A lower bound worked in full for fluorosilylene (HSiF) with Si–F at 2.8 Å, (4e, 4o)

The model geometry is Cs, with these bond lengths in Å: Si–F 1.64; Si–H 1.55. Angle: H–Si–F 97°. From there Si–F is set to 2.8 Å, the pieces moving rigidly. H is the Coulomb Hamiltonian of 4 electrons in the 4 natural orbitals of a ¹A′ CASSCF/cc-pVDZ solution, with 10 inner orbitals (8 a′, 2 a″) kept full.

Orbitals (Cs labels; main atomic weights):
1 (a′): on Si; Si 3s 74%, Si 3p 23%
2 (a′): σ(Si–F); F 2p 68%, Si 3p 32%
3 (a′): σ*(Si–F); Si 3p 64%, F 2p 30%
4 (a″): Si 3pπ

With E_pq = Σ_σ a†_pσ a_qσ, and leaving out the constant energy of the nuclei and inner orbitals, H = Σ h_pq E_pq + ½ Σ (pq|rs)(E_pq E_rs − δ_qr E_ps). The integrals below, rounded to whole millihartrees (mEh), define this finite model, whose lower bounds say nothing about the continuum. Those not related to them by permutation symmetry are zero.
h₁₁ = −1385, h₂₂ = −1385, h₃₃ = −1189, h₄₄ = −1114, h₁₂ = −55, h₁₃ = 36, h₂₃ = −133
(11|11) = 429, (22|22) = 526, (33|33) = 419, (44|44) = 452, (11|22) = 249, (11|33) = 298, (11|44) = 418, (22|33) = 444, (22|44) = 233, (33|44) = 283
(12|12) = 33, (13|13) = 40, (14|14) = 99, (23|23) = 202, (24|24) = 8, (34|34) = 12
(11|12) = −28, (11|13) = −8, (11|23) = −70, (12|13) = −25, (12|22) = 55, (12|23) = 41, (12|33) = 38, (12|44) = −34, (13|22) = 1, (13|23) = 19, (13|33) = −12, (13|44) = −2, (14|24) = −18, (14|34) = 4, (22|23) = 196, (23|33) = 108, (23|44) = −74, (24|34) = −8

Enclose its lowest singlet energy E by a trial state and a certificate short enough to check.

Energy bounds are rounded outwards (lower ones down, upper ones up), and floors on eigenvalues and the certificate's constant are rounded down. Gaps come from the printed energies.

The determinant Φ with occupations |2200⟩ has E₀ = 2h₁₁ + 2h₂₂ + (11|11) + (22|22) + 4(11|22) − 2(12|12) = −3655. These orthogonal functions have its spin:
E₃₂²Φ/2, with coupling to Φ (23|23) = 202, lies −2h₂₂ + 2h₃₃ − (22|22) + (33|33) − 4(11|22) + 4(11|33) + 2(12|12) − 2(13|13) = 467 above it
E₄₁²Φ/2, with coupling to Φ (14|14) = 99, lies −2h₁₁ + 2h₄₄ − (11|11) + (44|44) − 4(11|22) + 4(22|44) + 2(12|12) − 2(24|24) = 551 above it
E₃₁²E₄₂²Φ/4, with coupling to Φ 0
E₄₁E₄₂Φ, with squared norm 2 and coupling to Φ 2(14|24) = −36
On Φ and these, H − E₀ has the lower triangle [0; 202, 467; 99, 0, 551; 0, 99, 202, 1028; −36, 0, 100, −38, 1172]. The coefficients 1, −0.37, −0.18, 0.07, 0.04 give E ≤ −3655 − 111.1743/1.1774 ≤ −3749.42. Full CI, which is numerically exact, gives E ≤ −3750.957, so the correlation energy E₀ − E is 95.957 mEh.

On 4 electrons, H is a sum over pairs of K = (h + h′)/3 + v, where h and h′ act on the pair's two electrons and v is their repulsion. A singlet has on average 3 singlet and 3 triplet pairs. Each costs at least K's lowest eigenvalue for its spin (the D condition). The normalized pair 11 has 2×(−1385)/3 + 429 = −494.3, and 12 has (−1385 − 1385)/3 + 249 ± 33. Here are K's blocks, as rounded lower triangles, each with a floor on its eigenvalues that was proved by exact elimination.
Singlet 11, 12, 13, 22, 23, 33, 44: [−494.3; −65.5, −641.3; 5.7, −139.3, −520.0; 33.0, 51.9, 58.0, −397.3; −35.4, 54.0, 38.7, 214.5, −212.0; 40.0, 26.9, 0, 202.0, 90.0, −373.7; 99.0, −25.5, 5.7, 8.0, −11.3, 12.0, −290.7] ≥ −762.1
Singlet 14, 24, 34: [−316.0; −70.3, −592.0; 14.0, −126.3, −472.7] ≥ −679.7
Triplet 12, 13, 23: [−707.3; −89.3, −600.0; 28.0, 0.7, −616.0] ≥ −762.1
Triplet 14, 24, 34: [−514.0; −34.3, −608.0; 6.0, −110.3, −496.7] ≥ −680.1
So E ≥ −3×762.1 − 3×762.1 = −4572.6, a gap of 856% of the correlation energy.

Holes give the Q condition. The full shell has the Fock elements F₁₁ = −1385 + 429 + 2×249 − 33 + 2×298 − 40 + 2×418 − 99 = 802, F₂₂ = −1385 + 526 + 2×249 − 33 + 2×444 − 202 + 2×233 − 8 = 750, F₃₃ = −1189 + 419 + 2×298 − 40 + 2×444 − 202 + 2×283 − 12 = 1026, F₄₄ = −1114 + 452 + 2×418 − 99 + 2×233 − 8 + 2×283 − 12 = 1087, F₁₂ = −21, F₁₃ = −31 and F₂₃ = −84, and the energy tr(h + F) = −1408. Its 4 holes have −F for h and the same repulsion, and form 3 singlet and 3 triplet pairs.
Singlet 11, 12, 13, 22, 23, 33, 44: [−105.7; −29.7, −235.3; 3.3, −67.0, −271.3; 33.0, 87.7, 58.0, 26.0; −35.4, 52.3, 64.0, 316.8, 54.0; 40.0, 26.9, −2.4, 202.0, 192.3, −265.0; 99.0, −25.5, 5.7, 8.0, −11.3, 12.0, −272.7] ≥ −396.0
Singlet 14, 24, 34: [−112.7; −45.0, −371.3; 12.3, −54.0, −409.3] ≥ −448.4
Triplet 12, 13, 23: [−301.3; −17.0, −351.3; 29.7, 26.0, −350.0] ≥ −389.2
Triplet 14, 24, 34: [−310.7; −9.0, −387.3; 4.3, −38.0, −433.3] ≥ −454.8
So E ≥ −1408 − 3×448.4 − 3×454.8 = −4117.6, a gap of 382%.

Subtracting squares first does better. Let γ_pq = ⟨E_pq⟩ and Γ_pq,rs = Σ_στ ⟨a†_pσ a†_qτ a_sτ a_rσ⟩ = Γ_qp,sr = Γ_rs,pq in a real state, so that ⟨H⟩ = Σ h_pq γ_pq + ½ Σ (pr|qs) Γ_pq,rs. ‖B‖² is ⟨B†B⟩ summed over any spin components, P†_pq = a†_p↑a†_q↓ + a†_q↑a†_p↓ (one term if p = q), and σ_pq = a†_p σ a_q with Pauli's matrices.
s₁ = ‖P†₂₂ + 0.65P†₂₃ + 0.38P†₃₃ + 0.14P†₁₂‖² = 2.0286 − 0.0196γ₁₁ − 1.4421γ₂₂ − 0.5669γ₃₃ − 0.28γ₁₂ − 0.182γ₁₃ − 1.794γ₂₃ + 0.0196Γ₁₂,₁₂ + 0.0196Γ₁₂,₂₁ + 0.5Γ₂₂,₂₂ + 0.4225Γ₂₃,₂₃ + 0.4225Γ₂₃,₃₂ + 0.0722Γ₃₃,₃₃ + 0.28Γ₁₂,₂₂ + 0.182Γ₁₂,₂₃ + 0.182Γ₁₂,₃₂ + 0.1064Γ₁₂,₃₃ + 1.3Γ₂₂,₂₃ + 0.38Γ₂₂,₃₃ + 0.494Γ₂₃,₃₃
s₂ = ‖P†₂₂ + 0.42P†₃₃ + 0.41P†₁₃ + 0.38P†₁₁‖² = 1.657 − 0.3125γ₁₁ − γ₂₂ − 0.3445γ₃₃ − 0.656γ₁₃ + 0.0722Γ₁₁,₁₁ + 0.1681Γ₁₃,₁₃ + 0.1681Γ₁₃,₃₁ + 0.5Γ₂₂,₂₂ + 0.0882Γ₃₃,₃₃ + 0.3116Γ₁₁,₁₃ + 0.38Γ₁₁,₂₂ + 0.1596Γ₁₁,₃₃ + 0.82Γ₁₃,₂₂ + 0.3444Γ₁₃,₃₃ + 0.42Γ₂₂,₃₃
s₃ = ‖E₁₄ − 0.27E₃₄ + 0.23E₄₁‖² = 0.0529γ₁₁ + 1.0729γ₄₄ + 1.0529Γ₁₄,₄₁ + 0.0729Γ₃₄,₄₃ + 0.46Γ₁₁,₄₄ − 0.1242Γ₁₃,₄₄ − 0.54Γ₁₄,₄₃
s₄ = ‖P†₁₁ + 0.26P†₄₄ − 0.17P†₁₂ − 0.16P†₂₃‖² = 1.1766 − 1.0289γ₁₁ − 0.0545γ₂₂ − 0.0256γ₃₃ − 0.0676γ₄₄ + 0.34γ₁₂ − 0.0544γ₁₃ + 0.5Γ₁₁,₁₁ + 0.0289Γ₁₂,₁₂ + 0.0289Γ₁₂,₂₁ + 0.0256Γ₂₃,₂₃ + 0.0256Γ₂₃,₃₂ + 0.0338Γ₄₄,₄₄ − 0.34Γ₁₁,₁₂ − 0.32Γ₁₁,₂₃ + 0.26Γ₁₁,₄₄ + 0.0544Γ₁₂,₂₃ + 0.0544Γ₁₂,₃₂ − 0.0884Γ₁₂,₄₄ − 0.0832Γ₂₃,₄₄
s₅ = ‖σ₁₁ − 0.18σ₁₃‖² = 3γ₁₁ + 0.0972γ₃₃ − 1.08γ₁₃ − 3Γ₁₁,₁₁ − 0.0648Γ₁₃,₁₃ − 0.0324Γ₁₃,₃₁ + 1.08Γ₁₁,₁₃
s₆ = ‖E₁₃ − 0.88E₁₂ + 0.47E₄₄ + 0.18E₃₁‖² = 0.0324γ₁₁ + 0.7744γ₂₂ + γ₃₃ + 0.2209γ₄₄ − 1.76γ₂₃ + 0.7744Γ₁₂,₂₁ + 1.0324Γ₁₃,₃₁ + 0.2209Γ₄₄,₄₄ − 0.3168Γ₁₁,₂₃ + 0.36Γ₁₁,₃₃ − 1.76Γ₁₂,₃₁ − 0.8272Γ₁₄,₂₄ + 1.1092Γ₁₄,₃₄
s₇ = ‖σ₁₃ + 0.27σ₁₂‖² = 0.2187γ₂₂ + 3γ₃₃ + 1.62γ₂₃ − 0.1458Γ₁₂,₁₂ − 0.0729Γ₁₂,₂₁ − 2Γ₁₃,₁₃ − Γ₁₃,₃₁ − 1.08Γ₁₂,₁₃ − 0.54Γ₁₂,₃₁
s₈ = ‖P†₂₃ + 0.84P†₁₃ + 0.55P†₂₂‖² = 3.7137 − 0.7056γ₁₁ − 1.3025γ₂₂ − 1.7056γ₃₃ − 1.68γ₁₂ − 1.1γ₂₃ + 0.7056Γ₁₃,₁₃ + 0.7056Γ₁₃,₃₁ + 0.15125Γ₂₂,₂₂ + Γ₂₃,₂₃ + Γ₂₃,₃₂ + 0.924Γ₁₃,₂₂ + 1.68Γ₁₃,₂₃ + 1.68Γ₁₃,₃₂ + 1.1Γ₂₂,₂₃
s₉ = ‖P†₁₂ + 0.73P†₂₃ − 0.59P†₂₂ − 0.07P†₃₃‖² = 3.4188 − γ₁₁ − 1.881γ₂₂ − 0.5378γ₃₃ + 1.18γ₁₂ − 1.46γ₁₃ + 0.9636γ₂₃ + Γ₁₂,₁₂ + Γ₁₂,₂₁ + 0.17405Γ₂₂,₂₂ + 0.5329Γ₂₃,₂₃ + 0.5329Γ₂₃,₃₂ + 0.00245Γ₃₃,₃₃ − 1.18Γ₁₂,₂₂ + 1.46Γ₁₂,₂₃ + 1.46Γ₁₂,₃₂ − 0.14Γ₁₂,₃₃ − 0.8614Γ₂₂,₂₃ + 0.0413Γ₂₂,₃₃ − 0.1022Γ₂₃,₃₃

In ⟨H⟩ − 333s₁ − 64s₂ − 46.4s₃ − 203s₄ − 26.9s₅ − 23s₆ − 12.2s₇ − 21.9s₈ − s₉, these coefficients change:
constant: −2.0286×333 − 1.657×64 − 1.1766×203 − 3.7137×21.9 − 3.4188×1 ≥ −1105.18
γ₁₁: −1385 + 0.0196×333 + 0.3125×64 − 0.0529×46.4 + 1.0289×203 − 3×26.9 − 0.0324×23 + 0.7056×21.9 + 1 ≈ −1217.05
γ₂₂: −1385 + 1.4421×333 + 64 + 0.0545×203 − 0.7744×23 − 0.2187×12.2 + 1.3025×21.9 + 1.881×1 ≈ −819.79
γ₃₃: −1189 + 0.5669×333 + 0.3445×64 + 0.0256×203 − 0.0972×26.9 − 23 − 3×12.2 + 1.7056×21.9 + 0.5378×1 ≈ −997.3
γ₄₄: −1114 − 1.0729×46.4 + 0.0676×203 − 0.2209×23 ≈ −1155.14
γ₁₂: −110 + 0.28×333 − 0.34×203 + 1.68×21.9 − 1.18×1 ≈ −50.17
γ₁₃: 72 + 0.182×333 + 0.656×64 + 0.0544×203 + 1.08×26.9 + 1.46×1 ≈ 216.15
γ₂₃: −266 + 1.794×333 + 1.76×23 − 1.62×12.2 + 1.1×21.9 − 0.9636×1 ≈ 375.24
Γ₁₁,₁₁: 214.5 − 0.0722×64 − 0.5×203 + 3×26.9 ≈ 189.08
Γ₁₂,₁₂: 249 − 0.0196×333 − 0.0289×203 + 0.1458×12.2 − 1 ≈ 237.39
Γ₁₂,₂₁: 33 − 0.0196×333 − 0.0289×203 − 0.7744×23 + 0.0729×12.2 − 1 ≈ 2.68
Γ₁₃,₁₃: 298 − 0.1681×64 + 0.0648×26.9 + 2×12.2 − 0.7056×21.9 ≈ 297.93
Γ₁₃,₃₁: 40 − 0.1681×64 + 0.0324×26.9 − 1.0324×23 + 12.2 − 0.7056×21.9 ≈ 3.12
Γ₁₄,₄₁: 99 − 1.0529×46.4 ≈ 50.15
Γ₂₂,₂₂: 263 − 0.5×333 − 0.5×64 − 0.15125×21.9 − 0.17405×1 ≈ 61.01
Γ₂₃,₂₃: 444 − 0.4225×333 − 0.0256×203 − 21.9 − 0.5329×1 ≈ 275.68
Γ₂₃,₃₂: 202 − 0.4225×333 − 0.0256×203 − 21.9 − 0.5329×1 ≈ 33.68
Γ₃₃,₃₃: 209.5 − 0.0722×333 − 0.0882×64 − 0.00245×1 ≈ 179.81
Γ₃₄,₄₃: 12 − 0.0729×46.4 ≈ 8.62
Γ₄₄,₄₄: 226 − 0.0338×203 − 0.2209×23 ≈ 214.06
Γ₁₁,₁₂: −56 + 0.34×203 = 13.02
Γ₁₁,₁₃: −16 − 0.3116×64 − 1.08×26.9 ≈ −64.99
Γ₁₁,₂₂: 33 − 0.38×64 = 8.68
Γ₁₁,₂₃: −50 + 0.32×203 + 0.3168×23 ≈ 22.25
Γ₁₁,₃₃: 40 − 0.1596×64 − 0.36×23 ≈ 21.51
Γ₁₁,₄₄: 99 − 0.46×46.4 − 0.26×203 ≈ 24.88
Γ₁₂,₁₃: −140 + 1.08×12.2 ≈ −126.82
Γ₁₂,₂₂: 110 − 0.28×333 + 1.18×1 = 17.94
Γ₁₂,₂₃: 82 − 0.182×333 − 0.0544×203 − 1.46×1 ≈ 8.89
Γ₁₂,₃₁: −50 + 1.76×23 + 0.54×12.2 ≈ −2.93
Γ₁₂,₃₂: 2 − 0.182×333 − 0.0544×203 − 1.46×1 ≈ −71.11
Γ₁₂,₃₃: 38 − 0.1064×333 + 0.14×1 ≈ 2.71
Γ₁₂,₄₄: −36 + 0.0884×203 ≈ −18.05
Γ₁₃,₂₂: 82 − 0.82×64 − 0.924×21.9 ≈ 9.28
Γ₁₃,₂₃: 76 − 1.68×21.9 ≈ 39.21
Γ₁₃,₃₂: 38 − 1.68×21.9 ≈ 1.21
Γ₁₃,₃₃: −24 − 0.3444×64 ≈ −46.04
Γ₁₃,₄₄: 8 + 0.1242×46.4 ≈ 13.76
Γ₁₄,₂₄: −68 + 0.8272×23 ≈ −48.97
Γ₁₄,₃₄: −4 − 1.1092×23 ≈ −29.51
Γ₁₄,₄₃: 8 + 0.54×46.4 ≈ 33.06
Γ₂₂,₂₃: 392 − 1.3×333 − 1.1×21.9 + 0.8614×1 ≈ −64.13
Γ₂₂,₃₃: 202 − 0.38×333 − 0.42×64 − 0.0413×1 ≈ 48.54
Γ₂₃,₃₃: 216 − 0.494×333 + 0.1022×1 ≈ 51.6
Γ₂₃,₄₄: −16 + 0.0832×203 ≈ 0.89
Sharing each, unrounded, among its equal moments gives new integrals, and a new K.
Singlet 11, 12, 13, 22, 23, 33, 44: [−433.21; −2.62, −438.88; 4.99, −2.34, −437.07; 8.68, 0.86, 6.57, −424.50; 15.73, 4.92, 11.85, 43.10, −296.34; 21.51, 1.92, 18.39, 48.54, 124.93, −305.25; 24.88, −12.77, 9.73, 8.00, 0.63, 12.00, −341.98] ≥ −442.29
Singlet 14, 24, 34: [−322.59; −50.85, −417.31; 37.80, −19.46, −425.86] ≥ −441.81
Triplet 12, 13, 23: [−444.25; 0.59, −443.30; 3.98, 10.64, −363.70] ≥ −444.72
Triplet 14, 24, 34: [−422.88; −14.85, −433.31; 4.74, −3.46, −443.10] ≥ −444.20
So E ≥ −1105.18 − 3×442.29 − 3×444.72 = −3766.21, a gap of 16%, and with the short trial state −3766.21 ≤ E ≤ −3749.42.

What each square buys, with the weights optimized afresh each time:
square | E ≥ with those up to it | E ≥ with all but it
s₁ | −4014 | −4258
s₂ | −3968 | −3825.9
s₃ | −3953 | −3795.5
s₄ | −3934.5 | −3866.8
s₅ | −3831.8 | −3896.1
s₆ | −3802.8 | −3811.9
s₇ | −3791.8 | −3797.9
s₈ | −3765.7 | −3791.6
s₉ | −3765.4 | −3765.7

A semidefinite program over all squares of aa, a†a† and a†a (DQG) certifies −3751.912 (a gap of 1.0%, in 0.02 s). Adding T1 and T2′, the sums of two squares of cubic operators whose three-electron terms cancel, gives −3750.958 (exact but for rounding).